Exact dimer ground states of a spin-(½, ½, 1, 1) chain with two dimers per cell

Each cell n ∈ ℤ has spins aₙ, bₙ, cₙ and dₙ of lengths ½, ½, 1 and 1 (ħ = 1), in that order. With Tₙ = aₙ + bₙ and Uₙ = cₙ + dₙ,

H = D + λV, D = Σₙ [0.5 Tₙ² + 0.5 Uₙ²], V = Σₙ [cₙ·Tₙ + 2 aₙ₊₁·Tₙ + aₙ·Uₙ].

Singlets on these dimers have energy 0. Bracket the range −λ₋ ≤ λ ≤ λ₊ in which no state is lower.

Bounds are rounded outwards (lower ones down, upper ones up), but values after ≈ are rounded to the nearest. Percentages come from the printed bounds.

If C is a spin, or a sum of spins, outside a dimer of total spin T, and has length at most ℓ, then −r T²/2 ≤ C·T ≤ ℓ T²/2, with r = 1 for ℓ = ½ and ℓ + 1 otherwise, the triplet being the worst case. H ≥ 0 as long as each dimer's term in D pays for its terms in λV.

For λ > 0, the terms of V, grouped by dimer, obey (cₙ + aₙ₊₁)·Tₙ + aₙ₊₁·Tₙ ≥ −(5/2 + 1) Tₙ²/2 and aₙ·Uₙ ≥ −Uₙ²/2, so λ₊ ≥ 2/7. H is also the sum of the translates of

0.5 T₁² + 0.5 U₁² + λ[c₁·T₁ + 2 a₂·T₁ + a₁·U₁],

which on a₁…a₂ first turns negative at |λ| = 0.3872 for total spin ½, 0.7428 for 3/2 and 1.7398 for 5/2 (and no sooner for any other), so λ₊ ≥ 0.387.

Any state with ⟨λV⟩ < 0 wins once |λ| > ⟨D⟩/|⟨V⟩|. Trial states that gained little or nothing are left out. As a product state that repeats every cell, couple b₁ with a₂ to a singlet, so that ⟨b₁·a₂⟩ = −3/4; couple c₁ with d₁ to a singlet, so that ⟨c₁·d₁⟩ = −2. Per cell this has ⟨D⟩ = 3/4 and ⟨V⟩ = −3/2, so λ₊ ≤ 1/2. The best state of a finite run, with singlets elsewhere, gives λ₊ ≤ 0.4731 on a₁…b₃ (total spin 1). Matrix-product states of bond dimension χ give λ₊ ≤ 0.9036/2.1416 ≤ 0.422 (χ = 8), 0.8205/1.9699 ≤ 0.4166 (χ = 16) and 0.8233/1.9796 ≤ 0.4159 (χ = 32). Sharing each term among its copies in a cluster, equally or optimally, gives these lower bounds on λ₊:

best cluster tried of each length | equal shares | optimized | short of 0.4159 by | time
a₁…a₂ | 0.387 | 0.387 | 6.9% | 0.04 s
d₁…a₃ | 0.387 | 0.387 | 6.9% | 0.03 s
c₁…a₃ | 0.3319 | 0.387 | 6.9% | 0.08 s
a₁…d₂ | 0.337 | 0.397 | 4.5% | 0.2 s
a₁…a₃ | 0.387 | 0.403 | 3.1% | 0.7 s
d₁…a₄ | 0.387 | 0.403 | 3.1% | 8 s

So 0.403 ≤ λ₊ ≤ 0.4159. The lower bound comes from the row a₁…a₃, and the upper from the state with χ = 32, by separate certificates that are not printed.

For λ < 0, the terms of −V, grouped by dimer, obey −(cₙ + aₙ₊₁)·Tₙ − aₙ₊₁·Tₙ ≥ −(3/2 + 1/2) Tₙ²/2 and −aₙ·Uₙ ≥ −(1/2) Uₙ²/2, so λ₋ ≥ 1/2. H is also the sum of the translates of

0.5 T₁² + 0.5 U₁² + λ[c₁·T₁ + 2 a₂·T₁ + a₁·U₁],

which on a₁…a₂ first turns negative at |λ| = 2.6765 for total spin ½, 0.6711 for 3/2, 0.9171 for 5/2 and 1.3333 for 7/2, so λ₋ ≥ 0.671.

As a product state that repeats every cell, couple b₁ + c₁ (spin 3/2) with d₁ to total spin ½, pointing up, so that ⟨b₁·d₁⟩ = −5/6, ⟨c₁·d₁⟩ = −5/3, ⟨bᶻ₁⟩ = 5/18, ⟨cᶻ₁⟩ = 5/9 and ⟨dᶻ₁⟩ = −1/3; point a₁ up. Per cell this has ⟨D⟩ = 11/9 and ⟨V⟩ = 5/3, so λ₋ ≤ 11/15 ≈ 0.7333. Matrix-product states give λ₋ ≤ 1.1972/1.7684 ≤ 0.677 (χ = 4) and 1.1579/1.7208 ≤ 0.6729 (χ = 8). Clusters give these lower bounds on λ₋:

best cluster tried of each length | equal shares | optimized | short of 0.6729 by | time
a₁…a₂ | 0.6710 | 0.6710 | 0.28% | 0.02 s
d₁…a₃ | 0.6710 | 0.6710 | 0.28% | 0.03 s
c₁…a₃ | 0.591 | 0.6710 | 0.28% | 0.08 s
b₁…a₃ | 0.591 | 0.6710 | 0.28% | 0.1 s
a₁…a₃ | 0.6710 | 0.6719 | 0.15% | 0.8 s
d₁…a₄ | 0.6710 | 0.6719 | 0.15% | 8 s

So 0.6719 ≤ λ₋ ≤ 0.6729. The lower bound comes from the row a₁…a₃, and the upper from the state with χ = 8, by separate certificates that are not printed.